Barta's bound for the Heisenberg model on a 10-site fragment of the square lattice

For 10 spins 1/2, H = Σ Sᵢ·Sⱼ over 11 bonds: 1–2, 2–4, 3–4, 3–7, 4–5, 4–8, 6–7, 6–9, 7–8, 7–10, 9–10. Bound the lowest energy E with total Sᶻ = 1, and the step from E to the lowest energy with Sᶻ = 2.

Bounds are rounded outwards (lower ones down, upper ones up) unless marked “about”. Errors and the step's range come from the printed bounds.

Rotating the sublattice {1,4,7,9} by π about z (Marshall) makes every exchange element −1/2, so E ≥ min Hψ/ψ for any ψ > 0 on the 210 configurations with 4 spins down. By Lieb–Mattis the ground state has spin (6 − 4)/2 = 1, so E is its energy. If a counts antiparallel bonds, ψ = 1 has Hψ/ψ = 2.75 − a. As a is at most 11 and averages 11×2×4×6/(10×9) = 88/15, −8.25 ≤ E ≤ −3.116.

Take ψ = tᵃ with t = 1.33. Exchanging an antiparallel bond's spins adds −½t^(the change in a) to the diagonal energy. The worst configuration at each a:
a | configurations | down spins of the worst | Hψ/ψ
11 | 1 | {1,4,7,9} | −2.75 − ½(t⁻¹ + 2t⁻² + t⁻³ + 7t⁻⁴) ≥ −5.023
10 | 1 | {2,4,7,9} | −2.25 − ½(t + t⁻¹ + 4t⁻² + 4t⁻⁴) ≥ −5.061
9 | 5 | {1,4,6,7} | −1.75 − ½(t² + 1 + t⁻¹ + 2t⁻² + t⁻³ + 3t⁻⁴) ≥ −4.768
8 | 20 | {2,4,6,10} | −1.25 − ½(t + 4 + t⁻¹ + 2t⁻²) ≥ −4.857
7 | 42 | {1,3,4,9} | −0.75 − ½(t⁴ + 3 + 2t⁻¹ + t⁻²) ≥ −4.850
6 | 53 | {2,3,4,9} | −0.25 − ½(t⁴ + t² + 2t + 2) ≥ −5.029
5 | 55 | {1,3,6,7} | 0.25 − ½(t⁴ + 3t² + t) ≥ −4.633
4 | 22 | {1,5,6,9} | 0.75 − ½(t⁴ + t³ + t² + t) ≥ −3.541
3 | 9 | {1,2,6,9} | 1.25 − ½(2t⁴ + t²) ≥ −2.764
2 | 2 | {1,2,4,5} | 1.75 − ½(2t²) ≥ −0.019
So E ≥ −5.061. Raising t worsens the row a = 6, and lowering it a = 10. Numerically, those values of a hold 8.7% and 13% of the true state's weight.

For comparison, H is the sum of the stars of 1, 2 and 4 bonds around {1,4,7,9}, with the minima −(1 + 2)/4, −(2 + 2)/4 and −(4 + 2)/4, so E ≥ −0.75 − 1 − 2×1.5 = −4.75.

The eigenvector certifies −4.48265 ≤ E ≤ −4.48264. Barta's and Rayleigh's bounds, each optimized, with parameters counted after symmetry and errors relative to that upper end:
  tᵃ (1 parameter): −5.051 (13%) and −4.131 (7.8%)
  a factor per bond and site (14 parameters): −4.645 (3.6%) and −4.380 (2.3%)
  + pairs at distance 2 (23 parameters): −4.545 (1.4%) and −4.4731 (0.21%)
  + all pairs (29 parameters): −4.534 (1.1%) and −4.4808 (0.041%)
Rayleigh's best t is about 1.563, and at its unrounded value Barta's bound is about −7.2.

With 3 spins down, such functions give [−3.731, −3.6891]. So by them alone the step lies between −3.731 + 4.4808 = 0.7498 and −3.6891 + 4.534 = 0.8449. That sector's eigenvector certifies [−3.69112, −3.69111], and the two eigenvectors narrow the difference to [0.79152, 0.79154].